Bounds without integrals for a particle on the 3-sphere

(a) A particle on the unit 3-sphere has H = −∇² + V with V = −4 cos θ − 4 cos²θ (ħ²/2m = 1), where θ is the angle from a pole. E₀ is its lowest energy. Enclose E₀ between the extremes of local energies.
(b) As in (a), with V = −4 cos θ − 6 cos²θ.
(c) As in (a), with V = −4 cos θ − 10 cos²θ.

Bounds are rounded outwards (lower ones down, upper ones up). Gaps and percentages come from the rounded numbers as printed.

(a) The ground state has no node, so work among functions of θ alone. Here ∇²ψ = ψ″ + 2ψ′ cot θ, with weight sin²θ. With c = cos θ ∈ [−1, 1], V = −4c² − 4c.

The positive function φ = exp(−∫W dθ) has the local energy U = Hφ/φ = V + div W − W², where div W = W′ + 2W cot θ. Barta's inequality gives E₀ ≥ inf U. If φ has finite energy, its energy is an average of U, so E₀ ≤ sup U too.

With W = (bc + a) sin θ, U = b²c⁴ + 2abc³ + (a² − b² + 4b − 4)c² + (−2ab + 3a − 4)c − a² − b, and inf U is largest near a = 1.38 and b = 0.416. For W = (7c/16 + 11/8) sin θ,
  div W = 7c²/4 + 33c/8 − 7/16 and W² = −49c⁴/256 − 77c³/64 − 435c²/256 + 77c/64 + 121/64
  U = 49c⁴/256 + 77c³/64 − 141c²/256 − 69c/64 − 149/64
  U + 29/10 = (c − 2/3)²[(c + 1)(49c/256 + 973/768) + 11/1224] + (5/153)(c − 23/60)² ≥ 0
so E₀ ≥ −29/10 = −2.9.

The same form can make sup U small instead. For W = (3c/25 + 41/25) sin θ,
  div W = 12c²/25 + 123c/25 − 3/25 and W² = −9c⁴/625 − 246c³/625 − 1672c²/625 + 246c/625 + 1681/625
  U = 9c⁴/625 + 246c³/625 − 528c²/625 + 329c/625 − 1756/625
  −5407/2000 − U = (c − 1/2)²[(1 − c)(9c/625 + 264/625) + 1/500] + 2c²/125 ≥ 0
so E₀ ≤ −5407/2000 < −2.703. Here φ is smooth and bounded.

So −2.900 ≤ E₀ ≤ −2.703, a gap of 3.7% of the zero-point energy (5.26). Numerically (uncertified) E₀ ≈ −2.7392. On the same scale the lower bound misses it by 3.1%, and the upper by 0.69%.

(b) With c = cos θ ∈ [−1, 1], V = −6c² − 4c.

With W = (bc + a) sin θ, U = b²c⁴ + 2abc³ + (a² − b² + 4b − 6)c² + (−2ab + 3a − 4)c − a² − b, and inf U is largest near a = 1.41 and b = 0.753. For W = (3c/4 + 11/8) sin θ,
  div W = 3c² + 33c/8 − 3/4 and W² = −9c⁴/16 − 33c³/16 − 85c²/64 + 33c/16 + 121/64
  U = 9c⁴/16 + 33c³/16 − 107c²/64 − 31c/16 − 169/64
  U + 4 = (c − 3/4)²[(c + 1)(9c/16 + 75/32) + 7/256] + (105/4096 − c/64) ≥ 0
so E₀ ≥ −4.

The same form can make sup U small instead. For W = (c/5 + 191/100) sin θ,
  div W = 4c²/5 + 573c/100 − 1/5 and W² = −c⁴/25 − 191c³/250 − 36081c²/10000 + 191c/250 + 36481/10000
  U = c⁴/25 + 191c³/250 − 15919c²/10000 + 483c/500 − 38481/10000
  −183/50 − U = (c − 9/20)²[(1 − c)(c/25 + 21/25) + 4/125] + (1/125)(c − 6/5)² ≥ 0
so E₀ ≤ −183/50 = −3.66. Here φ is smooth and bounded.

So −4.00 ≤ E₀ ≤ −3.66, a gap of 5.4% of the zero-point energy (6.30). Numerically (uncertified) E₀ ≈ −3.704. On the same scale the lower bound misses it by 4.7%, and the upper by 0.70%.

(c) With c = cos θ ∈ [−1, 1], V = −10c² − 4c.

With W = (bc + a) sin θ, U = b²c⁴ + 2abc³ + (a² − b² + 4b − 10)c² + (−2ab + 3a − 4)c − a² − b, and inf U is largest near a = 1.46 and b = 1.35. For W = (3c/2 + 4/3) sin θ,
  div W = 6c² + 4c − 3/2 and W² = −9c⁴/4 − 4c³ + 17c²/36 + 4c + 16/9
  U = 9c⁴/4 + 4c³ − 161c²/36 − 4c − 59/18
  U + 103/16 = 9c⁴/4 + 4c³ − 161c²/36 − 4c + 455/144 = (c − 3/4)²[(c + 1)(9c/4 + 41/8) + 115/576] + (1517/9216 − 31c/192) ≥ 0
so E₀ ≥ −103/16 > −6.438.

The same form can make sup U small instead. For W = (7c/25 + 61/25) sin θ,
  div W = 28c²/25 + 183c/25 − 7/25 and W² = −49c⁴/625 − 854c³/625 − 3672c²/625 + 854c/625 + 3721/625
  U = 49c⁴/625 + 854c³/625 − 1878c²/625 + 1221c/625 − 3896/625
  −583/100 − U = (c − 1/2)²[(1 − c)(49c/625 + 952/625) + 2219/57500] + (256/14375)(c − 55/64)² ≥ 0
so E₀ ≤ −583/100 = −5.83. Here φ is smooth and bounded.

With W = (kc² + bc + a) sin θ, U = k²c⁶ + 2bkc⁵ + (2ak + b² − k²)c⁴ + (2ab − 2bk + 5k)c³ + (a² − 2ak − b² + 4b − 10)c² + (−2ab + 3a − 2k − 4)c − a² − b, and inf U is largest near a = 1.94, b = 1.35 and k = −0.606. For W = (−5c²/8 + 11c/8 + 31/16) sin θ,
  div W = −25c³/8 + 11c²/2 + 113c/16 − 11/8 and W² = −25c⁶/64 + 55c⁵/32 + 59c⁴/64 − 451c³/64 − 1097c²/256 + 341c/64 + 961/256
  U = 25c⁶/64 − 55c⁵/32 − 59c⁴/64 + 251c³/64 − 55c²/256 − 145c/64 − 1313/256
  U + 149/25 = (c − 3/5)²[(c + 1)[(1 − c)[(c + 1)(105/64 − 25c/64) + 17/32] + 3/64] + 289/6400] + (1287/80000 − 253c/16000) ≥ 0
so E₀ ≥ −149/25 = −5.96.

So −5.960 ≤ E₀ ≤ −5.830, a gap of 1.6% of the zero-point energy (8.13). Numerically (uncertified) E₀ ≈ −5.8739. On the same scale the lower bounds −6.438 and −5.960 miss it by 6.9% and 1.1%, and the upper by 0.54%.